The octupole polarizability of a Coulomb well with a repulsive 1/r² core, in two dimensions

One particle moves in the 2D continuum with H = −½∇² + V and V = 1/(8r²) − 1/r. The positive function ψ = r^(1/2) exp(−r) solves Hψ = Eψ with E = −1/2, and so is the ground state. For W = r³ cos 3φ, bound α = 2⟨Wψ|(H − E)⁻¹|Wψ⟩/⟨ψ|ψ⟩ from both sides, using only averages in ψ. Bounds are rounded outwards. Widths are taken from the printed bounds; other table entries, intermediate steps and diagnostics use unrounded values.

As an exception, percentages come from the printed numbers.

The density ψ² has ⟨r⁴⟩ = 45/2, ⟨r⁵⟩ = 315/4, ⟨r⁶⟩ = 315, ⟨r⁷⟩ = 2835/2 and ⟨r⁸⟩ = 14175/2. With u = rψ′/ψ, ⟨u²r⁴⟩ = 1935/8, ⟨u²r⁵⟩ = 17955/16 and ⟨u²r⁶⟩ = 22995/4, and by parts ⟨2urᵏ⟩ = −(k + 2)⟨rᵏ⟩. The angular factor Y = cos 3φ has mean square 1/2, and −r²∇²Y = 9Y.

For a trial response Fψ, the energy above E is ½⟨|∇F|²⟩, so Hylleraas's principle reads α ≥ ⟨4FW − |∇F|²⟩. With F = f(r)Y this is (1/2)⟨4fr³ − f′² − 9f²/r²⟩. The best multiple of r³ gives Kirkwood's α ≥ (1/2)×630²/405 = 490. Adding r⁴ gives the matrix [405, 6615/4; 6615/4, 7875] and source v = (630, 2835), so f = 308r³/513 + 40r⁴/171 and α ≥ (1/2)×(59360/57) = 29680/57 ≈ 520.70.

From above, take any flow J that carries the induced charge, −∇·(ψ²J) = 2ψ²W. Then ⟨4FW − |∇F|²⟩ = ⟨|J|² − |J − ∇F|²⟩, so α ≤ ⟨|J|²⟩ (Thomson's principle), with no need for a gap. For J = aY r̂ + br∇Y, any a(r) fixes 9b = 2r⁴ + ra′ + (1 + 2u)a, and α ≤ (1/2)⟨a² + 9b²⟩. A purely angular flow gives α ≤ (2/9)⟨r⁸⟩ = 1575. For a = cr², the bound is (1/18)[28350 − 2×3150c + Bc²], with B = 4×(1935/8) − 18×(45/2) = 1125/2. At c = 28/5 it is α ≤ 595. Two terms have B = [1125/2, 9135/4; 9135/4, 10710] and the source 5v, so a = 140r²/83 + 80r³/83 and α ≤ 43225/83 ≈ 520.79.

With n terms on each side (powers 3, 4, 2, 5, … in f, and one lower in a):
n | ms | α ≥ | α ≤ | width/α
1 | 0.7 | 490 | 595 | 20%
2 | 2 | 520.701 | 520.784 | 0.016%
3 | 3 | 520.74861 | 520.74936 | 0.00014%
4 | 4 | 520.74893 | 520.74920 | 5.2×10⁻⁵%
6 | 8 | 520.749075 | 520.749123 | 9.2×10⁻⁶%

Before rounding, the width is exactly ⟨|J − ∇F|²⟩. The flow accounts for 71% of it at n = 1 and 42% at n = 2. Kirkwood's value, 490, is 5.9% too low. Read backwards with the last row, Unsöld's α ≤ 2⟨W²⟩/Δ limits the gap Δ from E to this channel's spectrum to at most 0.6049, which says less than the continuum's threshold, 1/2 above E.